Temple's bound with a proved gap for an 11-site piece of the triangular lattice in the Hubbard model

The sites, with one orbital each, lie on a triangular grid:

           1   2
 3   4   5   6
   7       8
 9  10      11

The 15 nearest-neighbour bonds are 1–2, 3–4–5–6, 9–10, 1–5, 1–6, 2–6, 3–7, 4–7, 5–8, 6–8, 7–9, 7–10 and 8–11. The Hamiltonian is H = −t Σ hᵢⱼ + U Σ nᵢ↑nᵢ↓, where hᵢⱼ = Σσ (c†ᵢσ cⱼσ + h.c.) hops along a bond. Here t = 1 and U = 1.5, so energies are in units of t.

With seven electrons and total spin 1/2, this finite lattice model has 29,040 multiplets, with energies E₀ ≤ E₁ ≤ …. We bound E₀ from both sides, using only products of the Hamiltonian with vectors.

Bounds are rounded outwards: lower ones (including Temple's ρ) down, and upper ones (the mean energies) up. Differences and percentages come from the printed numbers.

Temple's inequality says that a state with mean energy m and variance σ² gives E₀ ≥ m − σ²/(ρ − m), provided that m < ρ ≤ E₁. It follows from ⟨(H − E₀)(H − ρ)⟩ ≥ 0. A Ritz value for E₁ is an upper bound, so it can't serve as ρ. But the repulsion is positive, so no level Eⱼ falls as U grows, and at U = 0 all are known. The one-electron levels are −3.1130, −2.5287, −1.1397, −1, −0.0680, 0.6459, 1 (twice), 1.4924, 1.6550 and 2.0561. Listing their occupations from the lowest up, the free doublets begin:

level | occupations | energy
E₀ | 2221 | −14.5628
E₁ | 2212 | −14.4231
E₂ | 22201 | −13.6308
E₃–E₄ | 22111 | −13.4911
E₅ | 22021 | −13.3514
E₆ | 2122 | −13.0341
E₇ | 222001 | −12.9169
E₈–E₉ | 221101 | −12.7772
E₁₀ | 220201 | −12.6375
E₁₁–E₁₂ | 2220001, 22200001 | −12.5628
E₁₃ | 22102 | −12.5591
E₁₄ | 1222 | −12.4498
E₁₅–E₁₈ | 2211001, 22110001 | −12.4231
E₁₉ | 22012 | −12.4194
E₂₀–E₂₁ | 2202001, 22020001 | −12.2834
E₂₂–E₂₃ | 21211 | −12.1021

The free E₁ gives ρ = −14.424, but at U = 1.5 the best trial state has m = −13.157044, which is above it. So start from E₂₂ ≥ −12.103 and raise U in steps, with the start and the steps planned from the numerical low spectrum up to the final U. Eⱼ ≥ x means that at most j levels lie below x, so finding i of them in a window under x leaves at most j − i below the window, there and at all larger U. Residuals verify each value to 10⁻⁴ (2.1 s in all, without the planning).

U | known | eigenvalues found below that | conclusion
0.15 | E₂₂ ≥ −12.103 | −12.1188, −12.1204, −12.2308, −12.2371, −12.2528, −12.2566, −12.2615, −12.2818, −12.3747, −12.3922, −12.3983, −12.4645, −12.5969, −12.6160, −12.7543, −12.8700 | E₆ ≥ −12.871
0.4 | E₆ ≥ −12.871 | −12.9175, −13.0530, −13.0645 | E₃ ≥ −13.065
0.55 | E₃ ≥ −13.065 | −13.0728 | E₂ ≥ −13.073
1.4 | E₂ ≥ −13.073 | −13.0787 | E₁ ≥ −13.079

So ρ = −13.079 is valid at U = 1.5, whereas such a chain from E₁₄ or E₂₀ is estimated to end near −13.33 or −13.29. The trial states are Lanczos vectors grown from the free ground doublet, which has Σ⟨nᵢ↑nᵢ↓⟩ = 0.0914 + 0.0771 + 0.0842 + 0.1593 + 0.0831 + 0.0976 + 0.1382 + 0.0981 + 2×0.1215 + 0.0215 = 1.0935, and so m ≈ −14.5628 + 1.5×1.0935. The tridiagonal matrix begins with −12.92, −6.09, −4.21, −2.05, −2.25 on its diagonal and 1.19, 2.44, 4.50, 5.45 beside it. Lehmann's bound is Temple's for the vector of the same Krylov space that makes it highest. Widths are shares of the 0.235 that m gains in all.

Lanczos steps | m ≥ E₀ | σ² | ρ − m | Temple | width | Lehmann | width
0 | −12.922 | 1.42 | −0.157 | no bound | – | no bound | –
1 | −13.124 | 0.167 | 0.045 | −16.9 | 1607% | −16.6 | 1479%
2 | −13.144 | 0.0510 | 0.065 | −13.93 | 334% | −13.74 | 254%
3 | −13.1505 | 0.0203 | 0.0715 | −13.44 | 123% | −13.34 | 81%
4 | −13.153 | 0.0142 | 0.074 | −13.35 | 84% | −13.246 | 40%
6 | −13.155 | 0.00400 | 0.076 | −13.208 | 23% | −13.181 | 11%
8 | −13.1566 | 0.00108 | 0.0776 | −13.171 | 6.1% | −13.1630 | 2.7%
10 | −13.1568 | 0.000328 | 0.0778 | −13.1611 | 1.8% | −13.1588 | 0.85%
12 | −13.15688 | 0.000141 | 0.07788 | −13.1587 | 0.77% | −13.15754 | 0.28%
15 | −13.15694 | 0.000145 | 0.07794 | −13.1589 | 0.83% | −13.15723 | 0.12%
20 | −13.157029 | 0.000061 | 0.078029 | −13.15782 | 0.34% | −13.157123 | 0.040%
25 | −13.157044 | 0.0000020 | 0.078044 | −13.157070 | 0.011% | −13.157057 | 0.0055%

Taking E₀ ≈ −13.157044, after three steps the upper bound is off by 0.0065 and Temple's by 0.28. The inequality allows the admixed states to sit at ρ, 0.0780 above E₀, while their typical excitation energy σ²/(m − E₀) is 0.0203/0.0065 ≈ 3.1. The numerical E₁ ≈ −12.998 in place of ρ would narrow Temple's last bracket by a factor of 2.04. Temple's last bound is −13.157070, and Lehmann's best gives −13.157057 ≤ E₀ ≤ −13.157044. This doublet is nondegenerate, with the next at least 0.078044 higher.